Replacing an exponential by a rational function for an exponential well in two dimensions

(a) A particle in two dimensions has H = −∇² + V with V = −1/r − 6e^(−r) (ħ²/2m = 1). E₀ is its lowest energy with angular momentum ℓ = 1. Enclose E₀ using only rational arithmetic for the lower bound.
(b) As in (a), with V = −2/r − 6e^(−r).
(c) As in (a), with V = −4/r − 6e^(−r).

Bounds are rounded outwards (lower ones down, upper ones up). Gaps and percentages come from the rounded numbers as printed.

(a) Writing ψ = re^(iθ)f(r) makes f a radial function in 4 dimensions, with ∇²f = f″ + 3f′/r and weight r³.

For real W(r), integrating ‖f′ + Wf‖² by parts gives H = A†A + U, with A = d/dr + W and U = V + div W − W², where div W = W′ + 3W/r (it is enough to treat f that vanish near r = 0). As A†A ≥ 0, E₀ ≥ inf U, and a number lies under U if the difference can be written with no negative term. Cutting the series of e^r makes the well deeper, so V may be replaced by a rational function under it.

With V ≥ −1/r − 6/(1 + r) and W = 2(2r + 1)/(3(r + 1)),
  div W − W² = −2(8r³ − 10r² − 28r − 9)/(9r(r + 1)²)
  r(r + 1)²(U + 2) = 2r³/9 − 7r²/9 + 2r/9 + 1 = (2/9)r(r − 2)² + (1/9)(r − 3)² ≥ 0
so E₀ ≥ −2.

With V ≥ −1/r − 6/(1 + r + r²/2) and W = 1,
  div W − W² = −(r − 3)/r
  r(r² + 2r + 2)(U + 13/9) = 4r³/9 + 26r²/9 − 64r/9 + 4 = (r − 1)²(4r/9 + 34/9) + 2/9 ≥ 0
so E₀ ≥ −13/9 > −1.445.

With V ≥ −1/r − 6/(1 + r + r²/2 + r³/6) and W = 11/10,
  div W − W² = −11(11r − 30)/(100r)
  r(r³ + 3r² + 6r + 6)(U + 121/100) = 23r³/10 + 69r²/10 − 111r/5 + 69/5 = (r − 1)²(23r/10 + 21/2) + (r − 7/4)² + 19/80 ≥ 0
so E₀ ≥ −121/100 = −1.21.

Upper bound. With the true V, f = e^(−ar) has ⟨H⟩ = a² − 2a/3 − 6(2a/(2a + 1))⁴, least near a = 1.10. For a = 7/6, E₀ ≤ 49/36 − 7/9 − 6(7/10)⁴ < −0.857.

So −1.210 ≤ E₀ ≤ −0.857, a gap of 29% of the kinetic energy (1.23). Numerically (uncertified) E₀ ≈ −0.8762. On the same scale the lower bounds −2.000, −1.445 and −1.210 miss it by 91%, 46% and 27%, and the upper by 1.6%.

(b) With V ≥ −2/r − 6/(1 + r) and W = (3r + 2)/(2(r + 1)),
  div W − W² = −(9r³ − 6r² − 28r − 12)/(4r(r + 1)²)
  r(r + 1)²(U + 11/4) = r³/2 − r² − r/4 + 1 = (r − 3/2)²(r/2 + 7/16) + (1/16)(r − 1/2)² ≥ 0
so E₀ ≥ −11/4 = −2.75.

With V ≥ −2/r − 6/(1 + r + r²/2) and W = (7r + 6)/(5(r + 1)),
  div W − W² = −(49r³ − 21r² − 164r − 90)/(25r(r + 1)²)
  r(r + 1)²(r² + 2r + 2)(U + 13/6) = 31r⁵/150 + 269r⁴/75 − 77r³/150 − 33r²/5 + 49r/75 + 16/5 = (r − 1)²(31r³/150 + 4r² + 529r/75 + 16/5) + 17r³/75 + 23r²/75 ≥ 0
so E₀ ≥ −13/6 > −2.167.

With V ≥ −2/r − 6/(1 + r + r²/2 + r³/6) and W = 4/3,
  div W − W² = −4(4r − 9)/(9r)
  r(r³ + 3r² + 6r + 6)(U + 41/20) = 49r⁴/180 + 169r³/60 + 229r²/30 − 671r/30 + 12 = (r − 1)²(49r²/180 + 121r/36 + 73/12) + 8(r − 17/20)² + 7r/180 + 41/300 ≥ 0
so E₀ ≥ −41/20 = −2.05.

Upper bound. With the true V, f = e^(−ar) has ⟨H⟩ = a² − 4a/3 − 6(2a/(2a + 1))⁴, least near a = 1.35. For a = 4/3, E₀ ≤ 16/9 − 16/9 − 6(8/11)⁴ < −1.678.

So −2.050 ≤ E₀ ≤ −1.678, a gap of 20% of the kinetic energy (1.84). Numerically (uncertified) E₀ ≈ −1.6951. On the same scale the lower bounds −2.750, −2.167 and −2.050 miss it by 57%, 26% and 19%, and the upper by 0.93%.

(c) With V ≥ −4/r − 6/(1 + r) and W = (4r + 3)/(2(r + 1)),
  div W − W² = −(16r³ − 35r − 18)/(4r(r + 1)²)
  r(r + 1)²(U + 33/7) = 5r³/7 − 4r²/7 − 15r/28 + 1/2 = (r − 5/6)²(5r/7 + 13/21) + 53/756 ≥ 0
so E₀ ≥ −33/7 > −4.72.

With V ≥ −4/r − 6/(1 + r + r²/2) and W = (6r + 5)/(3(r + 1)),
  div W − W² = −(36r³ + 6r² − 77r − 45)/(9r(r + 1)²)
  r(r + 1)²(r² + 2r + 2)(U + 17/4) = r⁵/4 + 13r⁴/3 + 35r³/36 − 103r²/18 − 7r/18 + 2 = (r − 2/3)²(r³/4 + 14r²/3 + 85r/12 + 281/624) + (6727/5616)(r − 38/31)² ≥ 0
so E₀ ≥ −17/4 = −4.25.

Upper bound. With the true V, f = e^(−ar) has ⟨H⟩ = a² − 8a/3 − 6(2a/(2a + 1))⁴, least near a = 1.86. For a = 9/5, E₀ ≤ 81/25 − 24/5 − 6(18/23)⁴ < −3.81.

So −4.25 ≤ E₀ ≤ −3.81, a gap of 13% of the kinetic energy (3.47). Numerically (uncertified) E₀ ≈ −3.832. On the same scale the lower bounds −4.72 and −4.25 miss it by 26% and 12%, and the upper by 0.63%.